Sturmian bounds for HeH₅⁶⁺ as a piece of the triangular lattice

Nuclei 1–6, of charges 1, 1, 1, 1, 2, 1, are fixed in the xy plane at (0,0), (2,0), (3,1), (5,1), (6,2) and (7,1), with x in units of 0.4 and y in units of 0.4√3. An electron in ℝ³, at distances r₁, …, r₆ from them, has H = −½Δ − 1/r₁ − 1/r₂ − 1/r₃ − 1/r₄ − 2/r₅ − 1/r₆ in atomic units. We enclose its ground energy E.

Bounds are rounded outwards (lower ones down, upper ones up), and the ratios Mv/v up for E's lower bound and down for its upper one. Gaps and percentages of −E come from the printed bounds.

The point group is Cs, and no two sites are equivalent. The table gives the distances Rᵢⱼ, the potential of the other charges Zⱼ, and ⟨H⟩ (rounded up) in each nucleus's own 1s orbital. Distances, overlaps and matrices are shown rounded, but used unrounded.
site | to 1 | to 2 | to 3 | to 4 | to 5 | to 6 | Σ Zⱼ/Rᵢⱼ | 1s energy
1 | 0 | 0.8 | 1.39 | 2.12 | 2.77 | 2.88 | 3.51 | −3.41
2 | 0.8 | 0 | 0.8 | 1.39 | 2.12 | 2.12 | 4.64 | −4.05
3 | 1.39 | 0.8 | 0 | 0.8 | 1.39 | 1.6 | 5.29 | −4.49
4 | 2.12 | 1.39 | 0.8 | 0 | 0.8 | 0.8 | 6.19 | −4.74
5 | 2.77 | 2.12 | 1.39 | 0.8 | 0 | 0.8 | 4.05 | −5.77
6 | 2.88 | 2.12 | 1.6 | 0.8 | 0.8 | 0 | 5.19 | −4.23
Site 5 gives E ≤ −5.77, and merging all 7 units of charge gives E ≥ −24.5.

In the inner product of −½Δ + k²/2, k/rᵢ = Σₙ Pᵢₙ/n, where Pᵢₙ projects on the n² Sturmians of shell n about site i (hydrogen orbitals, all with exponent k). So H ≥ −k²/2 exactly when K = Σ ZᵢPᵢₙ/n is at most k (Birman–Schwinger). Past shell N, replacing 1/n by 1/(N+1) raises K and gives a lower bound on E, while replacing it by 0 gives an upper bound. As Σₙ Pᵢₙ = 1, either leaves a finite matrix.

For N = 1, K ≤ 3.5 + ½Σ ZᵢPᵢ₁, and that sum's nonzero eigenvalues are those of Mᵢⱼ = S(Rᵢⱼ)Zⱼ, with the overlap S(R) = (1+kR)e^(−kR). For a positive v, the top one lies between the least and greatest (Mv)ᵢ/vᵢ (Collatz–Wielandt). At k = 4.6, S(0.8) = 0.118, S(1.39) = 0.013, S(1.6) = 0.0053, S(2.12) = 0.00063 and the rest are under 0.0005. Here are M and a v:
M | 1 | 2 | 3 | 4 | 5 | 6 | v | Mv/v
1 | 1 | 0.118 | 0.013 | 0.001 | <0.001 | <0.001 | 1 | 1.132
2 | 0.118 | 1 | 0.118 | 0.013 | 0.001 | 0.001 | 1 | 1.252
3 | 0.013 | 0.118 | 1 | 0.118 | 0.025 | 0.005 | 1 | 1.305
4 | 0.001 | 0.013 | 0.118 | 1 | 0.236 | 0.118 | 1 | 1.722
5 | <0.001 | 0.001 | 0.013 | 0.118 | 2 | 0.118 | 2 | 2.125
6 | <0.001 | 0.001 | 0.005 | 0.118 | 0.236 | 1 | 1 | 1.597
So K ≤ 3.5 + 2.125/2 ≤ 4.6, and E ≥ −10.58.
For the upper bound, K ≥ Σ ZᵢPᵢ₁. At k = 2.6, S(0.8) = 0.385, S(1.39) = 0.125, S(1.6) = 0.081, S(2.12) = 0.026, S(2.77) = 0.0061 and S(2.88) = 0.0047. Here are M and a v:
M | 1 | 2 | 3 | 4 | 5 | 6 | v | Mv/v
1 | 1 | 0.385 | 0.125 | 0.026 | 0.012 | 0.005 | 1 | 2.819
2 | 0.385 | 1 | 0.385 | 0.125 | 0.053 | 0.026 | 2 | 3.142
3 | 0.125 | 0.385 | 1 | 0.385 | 0.251 | 0.081 | 5 | 2.602
4 | 0.026 | 0.125 | 0.385 | 1 | 0.770 | 0.385 | 9 | 2.612
5 | 0.006 | 0.026 | 0.125 | 0.385 | 2 | 0.385 | 12 | 2.602
6 | 0.005 | 0.026 | 0.081 | 0.385 | 0.770 | 1 | 8 | 2.644
So K reaches 2.602 ≥ 2.6, and E ≤ −3.38.

More shells, with k tuned, give these bounds in interval arithmetic. Only functions invariant under Cs are needed, as the ground state is positive.
N | functions | tail 7/(N+1) | lower | upper | gap/(−E) | time
1 | 6 | 7/2 | −10.3 | −3.4 | 109% | 20 ms
2 | 24 | 7/3 | −7.57 | −4.78 | 44% | 20 ms
3 | 60 | 7/4 | −6.84 | −5.49 | 21% | 20 ms
4 | 120 | 7/5 | −6.57 | −5.86 | 11% | 30 ms
6 | 336 | 1 | −6.41 | −6.20 | 3.3% | 80 ms
8 | 720 | 7/9 | −6.376 | −6.300 | 1.2% | 0.3 s
11 | 1716 | 7/12 | −6.362 | −6.335 | 0.43% | 2.5 s
From N = 6 to 11 the gap falls like N^−3.4. The upper bound passes site 5's −5.77 by N = 4. An uncertified Ritz calculation in 303 Gaussians gives −6.353.

A cut only misprices the weight beyond it. Here, uncertified, are the N = 11 trial state's weights ⟨Pᵢₙ⟩ in percent, the Gaussians' ⟨1/rᵢ⟩ = −∂E/∂Zᵢ, and the same derivative of the N = 2 lower bound.
site | n=1 | 2 | 3 | 4 | 5 | 6 | 7 | 8 | n>8 | ⟨1/rᵢ⟩ | at N=2
1 | 0.1 | 0.9 | 4.2 | 11.9 | 21.5 | 23.7 | 14.9 | 7.2 | 15.6 | 0.424 | 1.07
2 | 1.6 | 6.5 | 17.4 | 27.1 | 22.9 | 10.4 | 4.9 | 2.9 | 6.3 | 0.609 | 1.08
3 | 10.5 | 24.4 | 33.3 | 19.6 | 5.4 | 2.6 | 1.2 | 0.7 | 2.3 | 0.978 | 1.16
4 | 42.1 | 40.5 | 12.5 | 2.0 | 1.0 | 0.5 | 0.3 | 0.2 | 0.9 | 1.63 | 1.69
5 | 56.1 | 31.0 | 9.9 | 1.8 | 0.6 | 0.2 | 0.1 | 0.1 | 0.2 | 1.86 | 2.95
6 | 22.5 | 44.3 | 25.4 | 3.7 | 1.7 | 0.7 | 0.4 | 0.3 | 1.0 | 1.33 | 1.62
So ⟨−½Δ⟩ ≈ −6.353 + 0.424 + 0.609 + 0.978 + 1.63 + 2×1.86 + 1.33 ≈ 2.3. Cutting only some sites from 8 shells to 2 drops the lower bound from −6.376 to −6.801 for {1} (6.7% of −E), −6.666 for {2} (4.6%), −6.493 for {3} (1.8%), −6.410 for {6} (0.54%), −6.402 for {4} (0.41%) and −6.398 for {5} (0.35%).

Taking one nucleus away, with the others fixed, releases its repulsion less the rise in E:
removed | N | new E | repulsion lost | net energy released
1 | 10 | [−5.944, −5.924] | [3.512, 3.513] | [3.074, 3.122]
2 | 10 | [−5.785, −5.752] | [4.639, 4.640] | [4.029, 4.090]
3 | 10 | [−5.480, −5.438] | [5.290, 5.291] | [4.366, 4.436]
4 | 10 | [−4.903, −4.859] | [6.194, 6.195] | [4.691, 4.763]
5 | 10 | [−4.0304, −4.0243] | [8.109, 8.110] | [5.771, 5.806]
6 | 10 | [−5.185, −5.156] | [5.194, 5.195] | [3.988, 4.045]
Losing nucleus 5 provably releases most among these.